A one-dimensional cluster A₃BC with contact forces

The real line holds three bosons A of mass 1, one particle B of mass 3 and one particle C of mass 9. H = Σpᵢ²/2mᵢ + Σgᵢⱼδ(xᵢ − xⱼ) over ten pairs (ħ = 1), where g(AA) = 0, g(AB) = −4, g(AC) = 1 and g(BC) = −2. Is A₃BC stable, and where is the bottom E of its spectrum?

Decimal bounds are rounded outwards (lower ones down, upper ones up). Percentages come from the printed bounds.

A pair of reduced mass μ has the cusp exp(−κ|x|), with κ = −μg: κ(AA) = 0 × 1/2 = 0, κ(AB) = 4 × 3/4 = 3, κ(AC) = −1 × 9/10 = −9/10 and κ(BC) = 2 × 9/4 = 9/2. So AB is bound at −½ × 3 × 4 = −6 and BC is bound at −½ × 9/2 × 2 = −9/2.

Hall–Post: the internal kinetic energy is the sum of the pairs' relative ones with weights (mᵢ + mⱼ)/15, and each weight divides that pair's energy. Dropping the AC repulsion leaves E ≥ −3 × 6/(4/15) − (9/2)/(4/5) = −585/8 = −73.1250.

Barta: E is at least the least Hψ/ψ of any positive ψ. The product ψ of the ten cusps cancels every δ, and decays in each gap at the rate a = Σκ of the pairs spanning it. With vᵢ = −∂ᵢ ln ψ/mᵢ, the ten orderings up to reflection have
ordering | a | v | Hψ/ψ = −Σ½mv² | probability
AAABC | 21/10, 21/5, 63/10, 9/5 | −21/10, −21/10, −21/10, 3/2, 1/5 | −1017/100 | 0.2052
AAACB | 21/10, 21/5, 63/10, 27/2 | −21/10, −21/10, −21/10, −4/5, 9/2 | −3987/100 | 0.0274
AABAC | 21/10, 21/5, 57/10, 9/5 | −21/10, −21/10, −1/2, 39/10, 1/5 | −1257/100 | 0.2268
AABCA | 21/10, 21/5, 57/10, 21/10 | −21/10, −21/10, −1/2, 2/5, 21/10 | −771/100 | 0.1944
AACAB | 21/10, 21/5, 48/5, 27/2 | −21/10, −21/10, −3/5, −39/10, 9/2 | −4401/100 | 0.0180
AACBA | 21/10, 21/5, 48/5, 21/10 | −21/10, −21/10, −3/5, 5/2, 21/10 | −1761/100 | 0.1154
ABAAC | 21/10, 48/5, 57/10, 9/5 | −21/10, −5/2, 39/10, 39/10, 1/5 | −2697/100 | 0.0992
ABACA | 21/10, 48/5, 57/10, 21/10 | −21/10, −5/2, 39/10, 2/5, 21/10 | −2211/100 | 0.0850
ACAAB | 21/10, 57/10, 48/5, 27/2 | −21/10, −2/5, −39/10, −39/10, 9/2 | −4851/100 | 0.0132
BAAAC | 27/2, 48/5, 57/10, 9/5 | −9/2, 39/10, 39/10, 39/10, 1/5 | −5337/100 | 0.0154
The least value, in BAAAC, proves E ≥ −5337/100 = −53.3700. The probabilities go as 1/Πa, and averaging with their unrounded values gives E ≤ −37899/2315 ≤ −16.3710.

The v need not be a gradient. Squaring ∂ᵢ + mᵢvᵢ proves E ≥ −max Σ½mv² whenever the separation speeds of two neighbours, before and after their exchange, add up to at least −2g: 0 for AA, 8 for AB, −2 for AC and 4 for BC. The optimum rounds to this, with v reversed and negated in mirror images.
ordering | v | Σ½mv²
AAABC | −3.26, −3.26, −3.26, 0.88, 0.8 | 19.983
AAACB | −0.82, −0.82, −0.82, −0.82, 3.26 | 19.9758
AABAC | −3.25, −3.25, 0.42, 4.28, 0.1 | 20.0313
AABCA | −3.53, −3.53, −0.8, 0.73, 2.91 | 20.053
AACAB | −1.15, −1.15, −0.5, −2.5, 3.1 | 19.9875
AACBA | −2.03, −2.03, −0.63, 1.84, 4.24 | 19.97415
ABAAC | −3.88, −1.04, 3.29, 3.29, 0.05 | 19.98495
ABACA | −3.91, −1.52, 3.75, 0.35, 1.59 | 19.9562
ACAAB | −0.73, −0.2, −2.85, −2.85, 2.76 | 19.99535
BAAAC | −2.61, 2.55, 2.55, 2.55, 0.02 | 19.9737
In AABAC, for instance, AA has 2 × 0 = 0, AB has 3.67 + 4.33 = 8 with ABAAC, BA has 3.86 + 4.14 = 8 with AAABC and AC has −4.18 + 2.18 = −2 with AABCA. Hence E ≥ −20.053.

For an upper bound, let the rate in a gap depend freely on the two groups that it separates: a = 3.3 for A–A₂BC, 8.3 for B–A₃C, 0.01 for C–A₃B, 6.1 for A₂–ABC, 6.1 for AB–A₂C, 3.3 for AC–A₂B and 8.3 for BC–A₃.
ordering | probability | v | Σ½mv² | contacts Σga
AAABC | 0.1417 | −3.3, −2.8, −2.2, 829/300, 1/900 | 23.24 | −33.2 − 0.02 = −33.22
AAACB | 0.0002 | −3.3, −2.8, −2.2, 0, 83/30 | 23.27 | 8.3 − 16.6 = −8.3
AABAC | 0.3565 | −3.3, −2.8, 14/15, 3.29, 1/900 | 16.08 | −24.4 − 13.2 + 0.01 = −37.59
AABCA | 0.0011 | −3.3, −2.8, 14/15, 0, 3.3 | 16.12 | −24.4 − 6.6 + 3.3 = −27.7
AACAB | 0.0002 | −3.3, −2.8, 0, −2.2, 83/30 | 23.27 | 6.1 + 6.1 − 33.2 = −21
AACBA | 0.0006 | −3.3, −2.8, 0, 14/15, 3.3 | 16.12 | 6.1 − 12.2 − 13.2 = −19.3
ABAAC | 0.3565 | −3.3, −14/15, 2.8, 3.29, 1/900 | 16.08 | −13.2 − 24.4 + 0.01 = −37.59
ABACA | 0.0011 | −3.3, −14/15, 2.8, 0, 3.3 | 16.12 | −13.2 − 24.4 + 3.3 + 3.3 = −31
ACAAB | 0.0004 | −3.3, 0, −2.8, −2.2, 83/30 | 23.27 | 3.3 + 3.3 − 33.2 = −26.6
BAAAC | 0.1417 | −83/30, 2.2, 2.8, 3.29, 1/900 | 23.23 | −33.2 + 0.01 = −33.19
The unrounded entries give E ≤ −18.1876, and sums of 3, 8 and 24 such functions, with identical particles told apart and then symmetrized, give −18.2714, −18.3049 and −18.3102 (2.9 s).

Against E ≤ −18.3102, relative gaps are 299% for Hall–Post, 191% for Barta and 9.2% for the unrounded v, whose bound is −19.9959 (70 ms). Dropping the AC repulsion lowers that to −24.322.

The same bound on the fragments gives thresholds of at least −18.5299 for C + A₃B, at least −14.6859 for A + A₂BC, at least −12.1936 for AC + A₂B, at least −9.5617 for A₂ + ABC, −6 for AB + A₂C, −9/2 for BC + A₃ and 0 for B + A₃C. The upper bound is not below the value for C + A₃B, so stability is left open.